A particle in a heptomino

· A B C D
E F · · ·
G · · · ·

A to G are unit squares. Bound the lowest eigenvalue λ of the continuum −∇² in the lettered region, with ψ = 0 on its walls. How is the kinetic energy shared between the directions?

Bounds, including the ranges in percent, are rounded outwards (lower ones down, upper ones up). Gaps and those ranges come from the printed bounds.

Enlarging the region lowers λ, so the enclosing 5×3 box gives λ ≥ π²(1/25 + 1/9) ≥ 1.491. Rounding it into a disc of the same area 7 also lowers it (Faber–Krahn), so λ ≥ 2.4048²π/7 ≥ 2.595. Along a wall-to-wall chord of length ℓ, the kinetic energy is at least π²/ℓ² per unit probability. Summed over the axis-parallel chords through a point, 1/ℓ² is 1/16 + 1/4 = 5/16 in A; 1/4 + 1/4 = 1/2 in E and F; 1/16 + 1 = 17/16 in B, C and D; 1/4 + 1 = 5/4 in G. So λ ≥ 5π²/16 ≥ 3.084.

The inscribed 4×1 rectangle ABCD gives λ ≤ 17π²/16 ≤ 10.49. A better trial state mixes the normalized ground states of four rectangles, each extended by zero: u₁ on ABCD (4×1, level 10.49), u₂ on AF (1×2, level 12.34), u₃ on EF (2×1, level 12.34) and u₄ on EG (1×2, level 12.34). Where they overlap, (∫uᵢuⱼ, ∫∇uᵢ·∇uⱼ) is (0.144, 0.445) for u₁u₂; (0.360, 1.78) for u₂u₃ and u₃u₄. These are rounded to the safe side, and ψ = 10u₁ + 9u₂ + 9u₃ + 6u₄ has ∫ψ² ≥ 421.12 and ∫|∇ψ|² ≤ 4053.02, so λ ≤ 9.625.

Hersch's method gives each shared edge its own number p, and adds p∫ψ² over that edge to the energy on one side and −p∫ψ² on the other, which changes nothing in total. Each square then separates into intervals with these Robin coefficients at their ends (∞ at walls), and λ is at least the lowest square's level. The table gives each interval's two coefficients and its ground state, with rounded constants and coordinates measured within the square, and adds up the exact levels, each rounded down.

square | x ends: ground state | y ends: ground state | level ≥
A | (∞, 1.8): sin(2.25x) | (−0.4, ∞): sin(1.26(1−y)) | 5.04 + 1.59 = 6.63
B | (−1.8, 1.8): exp(−1.8x) | (∞, ∞): sin(πy) | −3.24 + 9.86 = 6.62
C | (−1.8, 1.9): sinh(1.80(1−x) + 1.8) | (∞, ∞): sin(πy) | −3.24 + 9.86 = 6.62
D | (−1.9, ∞): sinh(1.80(1−x)) | (∞, ∞): sin(πy) | −3.24 + 9.86 = 6.62
E | (∞, −0.5): sin(1.17x) | (1.9, ∞): sin(2.27(1−y)) | 1.35 + 5.14 = 6.49
F | (0.5, ∞): sin(1.84(1−x)) | (∞, 0.4): sin(1.79y) | 3.37 + 3.20 = 6.57
G | (∞, ∞): sin(πx) | (∞, −1.9): sinh(1.80y) | 9.86 − 3.24 = 6.62

Hence λ ≥ 6.49, set by E. Subdividing tightens this. Each row below uses the optimal p on its grid for the lower bound, and Rayleigh–Ritz with piecewise biquadratic functions for the upper one. Graded parts grow as 1:3:5:… from both ends.

parts per side | numbers p | functions | lower | upper | gap/upper | time
1 | 6 | 13 | 6.58 | 8.45 | 22% | 8 ms
2 equal | 40 | 81 | 7.34 | 8.32 | 12% | 10 ms
4 equal | 192 | 385 | 7.79 | 8.24 | 5.5% | 30 ms
8 equal | 832 | 1665 | 8.01 | 8.21 | 2.4% | 90 ms
8 graded | 832 | 1665 | 8.09 | 8.20 | 1.3% | 90 ms
16 graded | 3456 | 6913 | 8.159 | 8.188 | 0.35% | 0.5 s

The certificate's 6.49 closes 67% of the gap between the chords' 3.084 and the upper bound 8.188.

Let T be the ground state's kinetic energy along the x axis. Multiplying that term by t is the same as dividing lengths along the axis by √t, and the new level is at most 8.188 + (t − 1)T.

t | lower | upper | hence
0.25 | 4.369 | 4.386 | T ≤ 5.10
0.64 | 6.565 | 6.604 | T ≤ 4.51
0.81 | 7.352 | 7.396 | T ≤ 4.40
1.21 | 8.910 | 8.962 | T ≥ 3.43
1.44 | 9.624 | 9.674 | T ≥ 3.26
4 | 12.165 | 12.173 | T ≥ 1.32

With 8.159 ≤ λ ≤ 8.188, T is 41% to 54% of λ along x (the best trial state has 48.1%).